5 to 39 fermions held together by an exponential well

N identical fermions move in the three-dimensional continuum at zero total momentum, with H = Σpᵢ²/2m + Σv(rᵢⱼ) over all pairs and v(r) = −12 exp(−r). Units are ħ = m = 1. They have three spin states. Bound the bottom E of the spectrum when these hold 3 + 1 + 1, 4 + 2 + 1, 6 + 3 + 1 or 20 + 18 + 1 particles.

Bounds are rounded outwards (lower ones down, upper ones up), with each boson energy in the summary rounded up. Gaps come from the printed numbers.

Pairs. At zero total momentum H is the sum over pairs of ap² + v with a = 2/N (Hall–Post), so an even pair is above that operator's lowest even level, and an odd pair above its lowest odd one (0 if there is none). Even pairs outnumber odd ones by at most Σ(column − row) over the Young diagram whose columns are the spin populations.
Stars. H is also half the sum, over each choice of a central particle, of the others moving independently around it in ap² + v with a = 1/(N − 1) (Lévy-Leblond). They must fill its levels by Pauli's rule. Let Fₙ be the sum of the lowest n states; labels such as 1p count the levels within a partial wave. A spin state with n particles then contributes [(N − n)Fₙ + nFₙ₋₁]/2.
Upper bounds come from determinants of oscillator orbitals, the lowest being exp(−r²/2s), filled in the order x, y, z, xx, xy, xz, yy, …. With Q quanta, their internal kinetic energy is (Q + (3/2)(N − 1))/2s, and their potential energy is a sum of Talmi integrals Iₖ, the means of v in the densities r²ᵏ exp(−r²/2s). As v is concave in r², any tangent α + λr² lies above it, and that solvable problem bounds E from the same side (envelope theory).

N = 3 + 1 + 1. At a = 2/5 the even and odd levels are at least −4.740 and −2.450. The diagram gives 0, so at least 5 of the 10 pairs are odd, and E ≥ 5 × (−4.740) + 5 × (−2.450) ≥ −35.95. At a = 1/4 the lowest states are at or above −5.578 (1s) and −3.414 (1p ×3), so E ≥ F₃ + 1.5 F₂ + 4 F₁ = 1 × (−12.406) + 1.5 × (−8.992) + 4 × (−5.578) ≥ −48.21. The determinant has Q = 2 and ⟨H⟩ = 4/s + 5I₀ + 5I₁. At s = 0.199, I₀, I₁, … ≈ −6.1473, −4.8604, so ⟨H⟩ ≈ 20.101 − 55.039 and E ≤ −34.93. The tangent at r = 0.856 has α ≈ −7.280 and λ ≈ 2.978, so E ≤ 10α + 8√(10λ) ≤ −29.14.

N = 4 + 2 + 1. At a = 2/7 the even and odd levels are at least −5.347 and −3.141. The diagram gives −3, so at least 12 of the 21 pairs are odd, and E ≥ 9 × (−5.347) + 12 × (−3.141) ≥ −85.9. At a = 1/6 the lowest states are at or above −6.249 (1s) and −4.225 (1p ×3), so E ≥ 1.5 F₄ + 2 F₃ + 2.5 F₂ + 4 F₁ = 1.5 × (−18.924) + 2 × (−14.699) + 2.5 × (−10.474) + 4 × (−6.249) ≥ −109.0. The determinant has Q = 4 and ⟨H⟩ = 6.5/s + (33/4)I₀ + (23/2)I₁ + (5/4)I₂. At s = 0.156, I₀, I₁, … ≈ −6.609, −5.367, −4.540, so ⟨H⟩ ≈ 41.7 − 121.9 and E ≤ −80.2. The tangent at r = 0.791 has α ≈ −7.592 and λ ≈ 3.439, so E ≤ 21α + 13√(14λ) ≤ −69.2.

N = 6 + 3 + 1. At a = 1/5 the even and odd levels are at least −5.954 and −3.864. The diagram gives −13, so at least 29 of the 45 pairs are odd, and E ≥ 16 × (−5.954) + 29 × (−3.864) ≥ −207.4. At a = 1/9 the lowest states are at or above −6.869 (1s), −4.998 (1p ×3), −3.997 (2s) and −3.575 (1d ×5), so E ≥ 2 F₆ + 3 F₅ + 3.5 F₃ + 1.5 F₂ + 4.5 F₁ = 2 × (−29.435) + 3 × (−25.860) + 3.5 × (−16.865) + 1.5 × (−11.867) + 4.5 × (−6.869) ≥ −244.2. The determinant has Q = 9 and ⟨H⟩ = 11.25/s + (105/8)I₀ + (209/8)I₁ − (13/8)I₂ + (59/8)I₃. At s = 0.127, I₀, I₁, … ≈ −6.98606, −5.78824, −4.97700, −4.37194, so ⟨H⟩ ≈ 88.58 − 267.07 and E ≤ −178.4. The tangent at r = 0.765 has α ≈ −7.720 and λ ≈ 3.650, so E ≤ 45α + 22.5√(20λ) ≤ −155.1.

N = 20 + 18 + 1. At a = 2/39 the even and odd levels are at least −7.903 and −6.334. The diagram gives −323, so at least 532 of the 741 pairs are odd, and E ≥ 209 × (−7.903) + 532 × (−6.334) ≥ −5022. At a = 1/38 the lowest states are at or above −8.648 (1s), −7.324 (1p ×3), −6.516 (2s), −6.252 (1d ×5), −5.621 (2p ×3) and −5.342 (1f ×7), so E ≥ 9.5 F₂₀ + 10 F₁₉ + 10.5 F₁₈ + 9 F₁₇ + 19 F₁ = 9.5 × (−122.653) + 10 × (−117.311) + 10.5 × (−111.969) + 9 × (−106.627) + 19 × (−8.648) ≥ −4638. The determinant has Q = 84 and ⟨H⟩ = 70.5/s + ⟨V⟩. At s = 0.0519, ⟨H⟩ ≈ 1358.4 − 5095.7 and E ≤ −3737. The tangent at r = 0.598 has α ≈ −8.572 and λ ≈ 5.517, so E ≤ 741α + 141√(78λ) ≤ −3426.

Summary. The first bound puts every pair in the even level. The gap is between the best lower bound and the upper one, relative to the size of the lower bound.
N | no Pauli rule | parity | stars | upper bound | gap
3 + 1 + 1 | −47.40 | −35.95 | −48.21 | −34.93 | 2.8% (parity)
4 + 2 + 1 | −112.3 | −85.9 | −109.0 | −80.2 | 6.6% (parity)
6 + 3 + 1 | −268.0 | −207.4 | −244.2 | −178.4 | 14% (parity)
20 + 18 + 1 | −5857 | −5022 | −4638 | −3737 | 19% (stars)
Subtracting the energy of a Gaussian state of as many bosons proves that antisymmetry costs at least −35.95 + 46.87 = 10.92 for N = 5, −85.9 + 111.3 = 25.4 for N = 7, −207.4 + 266.2 = 58.8 for N = 10 and −4638 + 5841 = 1203 for N = 39.